Inner projections for two electrons on a sphere, with screened Coulomb repulsion

Two electrons on the surface of a sphere in ℝ³ have H = −½(∇₁² + ∇₂²) + V, with V = 1/(r + r³) along the chord r, for unit radius. E is the lowest level of symmetry ¹S, whose states are functions of r alone.

Bounds are rounded outwards (lower ones down, upper ones up). Gaps come from the printed numbers.

Write the state as f(r) times the free state with orbital momenta 0 and 0. On f, H = K + V, and means ⟨…⟩ have the weight r on [0, 2]. Here Krᵏ = ¼k(k + 2) rᵏ − k² rᵏ⁻², so Kr = −1/r + (3/4)r and Kr² = −4 + 2r². Its levels are 0, 2, 6, … ⟨Krᵏ⟩ = 0 and ⟨r⟩ = 4/3 give ⟨r⁻¹⟩ = 1, ⟨r²⟩ = 2, ⟨r³⟩ = 16/5, ⟨r⁴⟩ = 16/3, ⟨r⁵⟩ = 64/7, ⟨r⁶⟩ = 16 and ⟨r⁷⟩ = 256/9.

Schwarz's inequality gives V ≥ |g⟩⟨g|/⟨g²/V⟩ for any g. Choosing g = (K − ε)f makes this weaker repulsion solvable: it lifts as many of K's levels above ε as the quadratic form G = ⟨fg⟩ + ⟨g²/V⟩ has negative directions. Try f = 1 + r, with Kf = −1/r + (3/4)r and 1/V = r + r³:
⟨f²⟩ = ⟨1 + 2r + r²⟩ = 1 + 8/3 + 2 = 17/3
⟨f Kf⟩ = ⟨−1/r − 1 + (3/4)r + (3/4)r²⟩ = −1 − 1 + 1 + 3/2 = 1/2
⟨(r + r³)f²⟩ = ⟨r + 2r² + 2r³ + 2r⁴ + r⁵⟩ = 4/3 + 4 + 32/5 + 32/3 + 64/7 = 1104/35
⟨(r + r³)f Kf⟩ = ⟨−1 − r − (1/4)r² − (1/4)r³ + (3/4)r⁴ + (3/4)r⁵⟩ = 1517/210
⟨(r + r³)(Kf)²⟩ = ⟨1/r − (1/2)r − (15/16)r³ + (9/16)r⁵⟩ = 1 − 2/3 − 3 + 36/7 = 52/21.
So G ≈ 2.9762 − 20.114ε + 31.543ε², negative from 0.233 to 0.404. Hence E ≥ 0.404.

At ε = 0.406, one level must be lifted:
f = 1 + 1.2r − 0.053r²
g = −1.2/r − 0.194 + 0.4128r − 0.084482r²
⟨fg⟩ ≈ ⟨−1.2/r − 1.634 + 0.2436r + 0.42116r² − 0.123257r³ + 0.00447755r⁴⟩ ≈ −2.03742
⟨g²/V⟩ ≈ ⟨1.44/r + 0.4656 + 0.486916r + 0.50819r² − 0.749901r³ − 0.0271579r⁴ + 0.21032r⁵ − 0.0697483r⁶ + 0.00713721r⁷⟩ ≈ 2.03664.
G ≈ −0.00078 < 0, so E ≥ 0.406. Bazley's projection on 1, 2, 4, 8 and 16 of K's eigenfunctions gives 0.220, 0.329, 0.382, 0.3977 and 0.4026.

Building f from the first n of 1, r, r², …, with Rayleigh–Ritz in the same, encloses E. Gaps are relative to V's shift of this level, about 0.407.
n | lower | upper | gap | time
2 | 0.4044 | 0.4067 | 0.57% | 40 ms
3 | 0.40612 | 0.40658 | 0.11% | 10 ms
4 | 0.40641 | 0.40654 | 0.032% | 20 ms
6 | 0.40653311 | 0.40653346 | 8.6×10⁻⁵% | 20 ms
8 | 0.406533424 | 0.406533443 | 4.7×10⁻⁶% | 40 ms
So 0.406533424 ≤ E ≤ 0.406533443.